Weighted clusters for the spin-1/2 XXZ model in a field on the stacked checkerboard lattice, J = (1, 1, 1), Δ = 3, h = 8

Spins 1/2 sit on the infinite stacked checkerboard lattice (identical layers directly above each other). Its 3D cell has two sites (A1, A2), and A2(1,0,0) is A2 shifted by (1,0,0) cells. Each cell's eight bonds form three symmetry classes:
class 1, J₁ = 1: A1–A2, A1–A2(1,0,0), A1–A2(0,1,0), A1–A2(1,1,0) (in a layer, making sheets)
class 2, J₂ = 1: A1–A1(0,1,0), A2–A2(1,0,0) (in a layer, making chains)
class 3, J₃ = 1: A1–A1(0,0,1), A2–A2(0,0,1) (between layers, making chains)
H = Σ J (SˣᵢSˣⱼ + SʸᵢSʸⱼ + Δ SᶻᵢSᶻⱼ) − h Σ Sᶻᵢ counts each bond once, with Δ = 3, h = 8 and ħ = 1. Bound the ground-state energy per site, e.

Bounds are rounded outwards (lower ones down, upper ones up), and a tiny safety margin can shift even round values. Gaps and percentages come from the printed numbers.

Let t₁, t₂, t₃ be the means of ⟨SˣSˣ + SʸSʸ⟩ over each class, z₁, z₂, z₃ those of ⟨SᶻSᶻ⟩ over each class and m that of ⟨Sᶻ⟩ over the sites. Then e = 2t₁ + t₂ + t₃ + 6z₁ + 3z₂ + 3z₃ − 8m. Let each bond take the field |J| from each end. One bond splits by its total Sᶻ, with levels −1.25, −0.25, −0.25, 1.75. Term by term, e ≥ −4 × 1.25 = −5.0000.

Any state bounds e from above. These repeat a unit along the given cell vectors, perhaps with commuting or disjoint gates on top, so that interval arithmetic can evaluate them on the infinite lattice.
optimized unit | repeated by | e ≤
four unentangled spins | (1,0,0) (0,1,1) (0,1,−1) | −2 + 10⁻⁶
four spins with 16 commuting gates exp(−iθSᶻSᶻ), one a bond, in local axes | (1,0,0) (0,1,1) (0,1,−1) | −2.0818
one 16-site cluster | (1,0,2) (1,0,−2) (0,2,0) | −2.0658
one 16-site cluster joined by four 4-site gates | (1,0,2) (1,0,−2) (0,2,0) | −2.0862

For Anderson's cluster bound, spread one cell's total couplings, 4 for t₁, 2 for t₂, 2 for t₃, 12 for z₁, 6 for z₂, 6 for z₃ and −16 for m, over the matching terms in a cluster, to make an operator W. Averaged over its symmetry copies, ⟨W⟩ = 2e in the ground state, so e ≥ λ/2 for its lowest eigenvalue λ. The weights can be tuned, and other terms added with weights that cancel over equivalent places, since neither changes that average. These are six of 48 clusters tried with tuned weights, each the best trade-off of bound and simplicity in its size range, except V, picked as a weaker contrast:
I, a triangle with three of its 16 neighbours: A1, A2, A1(0,−1,0), A2(1,0,0), A2(0,0,1), A2(0,0,−1)
II, a square with four of its 20 neighbours: A1, A1(0,1,0), A1(0,1,1), A1(0,0,1), A2(0,1,0), A2(1,1,0), A2(0,1,1), A2(1,1,1)
III, A1 with its eight neighbours: A1, A1(0,0,1), A1(0,0,−1), A1(0,1,0), A1(0,−1,0), A2, A2(1,0,0), A2(0,1,0), A2(1,1,0)
IV, A1 with its eight neighbours and two further sites: A1, A1(0,0,1), A1(0,0,−1), A1(0,1,0), A1(0,−1,0), A1(0,0,2), A1(0,0,−2), A2, A2(1,0,0), A2(0,1,0), A2(1,1,0)
V, a tetrahedron with eight of its 20 neighbours: A1, A2, A1(0,−1,0), A2(1,0,0), A1(0,0,1), A1(0,0,−1), A2(0,0,1), A2(0,0,−1), A1(0,−1,1), A1(0,−1,−1), A2(1,0,1), A2(1,0,−1)
VI, a class-3 bond with twelve of its 14 neighbours: A1, A1(0,0,1), A1(0,1,0), A1(0,−1,0), A1(0,1,1), A1(0,−1,1), A2, A2(1,0,0), A2(0,1,0), A2(0,0,1), A2(1,1,0), A2(1,0,1), A2(0,1,1), A2(1,1,1)

The table has certified lower bounds on e, with the number of free weights in brackets. The gap is from a row's best bound to the best trial state's energy, relative to that energy's magnitude, 2.0862.
cluster | sites | bonds by class | equal weights | tuned weights | added pair terms | added three-site terms | gap | seconds
I | 6 | 4+2+2 | −3.5448 | −2.3784 (7) | none free | −2.3784 (14) | 14% | 0.6
II | 8 | 8+4+4 | −2.3257 | none free | none free | none free | 11% | 0.5
III | 9 | 8+4+2 | −3.9337 | −2.2831 (7) | none free | −2.2771 (14) | 9.2% | 3
IV | 11 | 8+4+4 | −3.3293 | −2.2698 (10) | −2.2581 (12) | −2.2482 (27) | 7.8% | 6
V | 12 | 12+6+8 | −2.2883 | −2.2784 (5) | none free | −2.2769 (23) | 9.1% | 5
VI | 14 | 16+8+7 | −2.3729 | −2.2432 (10) | −2.2391 (14) | not run | 7.3% | 11
On VI, tuned weights close 45% of the gap from −2.3729 and added pair terms 1.4%. The 11 sites of IV beat the 12 of V by 0.0287.

Number the sites of IV from 1 to 11. Each row's terms share its weight evenly.
for | terms | equal weight | mean in a ground state of that W | tuned weight
t₁ | 1–8, 1–9, 1–10, 1–11 | 2 | −0.056 | 3.202
t₁ | 4–10, 4–11, 5–8, 5–9 | 2 | 0.003 | 0.798
t₂ | 1–4, 1–5 | 1 | −0.056 | 1.601
t₂ | 8–9, 10–11 | 1 | 0.003 | 0.399
t₃ | 1–2, 1–3 | 1 | −0.053 | 1.772
t₃ | 2–6, 3–7 | 1 | −0.0001 | 0.228
z₁ | 1–8, 1–9, 1–10, 1–11 | 6 | −0.239 | 7.493
z₁ | 4–10, 4–11, 5–8, 5–9 | 6 | 0.247 | 4.507
z₂ | 1–4, 1–5 | 3 | −0.239 | 3.747
z₂ | 8–9, 10–11 | 3 | 0.247 | 2.253
z₃ | 1–2, 1–3 | 3 | −0.239 | 4.02
z₃ | 2–6, 3–7 | 3 | 0.249 | 1.98
m | 1 | −16/11 | −0.475 | −5.816
m | 2, 3 | −32/11 | 0.497 | −2.937
m | 4, 5 | −32/11 | 0.497 | −2.095
m | 6, 7 | −32/11 | 0.500 | −0.962
m | 8, 9, 10, 11 | −64/11 | 0.497 | −4.19
Equal weights let m be −0.475 on site 1 but 0.500 on the equivalent site 6. Tuning gives these two terms the weights −5.8 and −0.48, and both means become 0.221 in a mixture of the tuned W's lowest states. For total Sᶻ = −1/2, 1/2, 3/2, 5/2, 7/2, W's lowest levels are −4.2624, −4.4368, −4.5400, −4.5396, −4.5393, and no other sector goes below the least of them. With these rounded weights, interval Cholesky factorization proves W ≥ −4.5400, so e ≥ −2.2700. The table's −2.2698 comes from a separate certificate, with the weights tuned to seven decimals.

That optimum still tells apart operators that the lattice makes equivalent. Added terms equalize the set below, the best of up to four tried, using one of the two further free weights.
added terms | mean beforehand | weight
SˣSˣ + SʸSʸ on 1–6, 1–7 | 0.072 | −0.387
SˣSˣ + SʸSʸ on 2–3 | 0.170 | 0.387
The 17 earlier weights are now 3.096, 0.904, 1.548, 0.452, 2.05, −0.05, 7.465, 4.535, 3.732, 2.268, 5.077, 0.923, −6.361, −2.877, −2.099, −0.465, −4.198. With this rounding, W ≥ −4.5167, so e ≥ −2.2584, a gain of 0.0116. The table's −2.2581 comes from a separate certificate, with all twelve free weights tuned to seven decimals.

The best lower bound is the table's entry for VI with added pair terms, whose certificate isn't printed. So −2.2391 ≤ e ≤ −2.0862, which is 0.0862 to 0.2391 below the unentangled state's −2. Diagonalizing 14 sites with periods (1,1,−2) (1,0,2) (1,−1,−1) gives an uncertified −2.0786, which the upper bound rules out for the infinite lattice.
uncertified mean | optimum of cluster VI | best trial state | difference × coefficient in e
t₁ | −0.0747 | −0.0560 | 0.0374
t₂ | −0.0746 | −0.0190 | 0.0556
t₃ | −0.1832 | −0.0161 | 0.1671
z₁ | −0.0047 | 0.0068 | 0.0690
z₂ | −0.0047 | 0.0030 | 0.0231
z₃ | −0.0364 | 0.0037 | 0.1203
m | 0.2100 | 0.2500 | −0.3200
The last column adds up to 0.1525, which differs from cluster VI's gap of 0.1529 owing to rounding.

Retuning cluster IV, without added terms, at other values of h gives these bounds, beside some of its uncertified means:
h | e ≥ | m
2 | −1.6708 | 0.02
4 | −1.7241 | 0.04
6 | −1.8928 | 0.14
10 | −2.7601 | 0.27
12 | −3.3285 | 0.30
16 | −5.0001 | 0.50
Used as a trial state at another h, the original ground state has energy e + (−m)(h − 8), which can't be below that row's bound. Since e ≤ −2.0862, h = 12 gives m ≤ (−3.3285 + 2.0862)/(−4) ≤ 0.311 and h = 6 gives m ≥ (−1.8928 + 2.0862)/2 ≥ 0.096.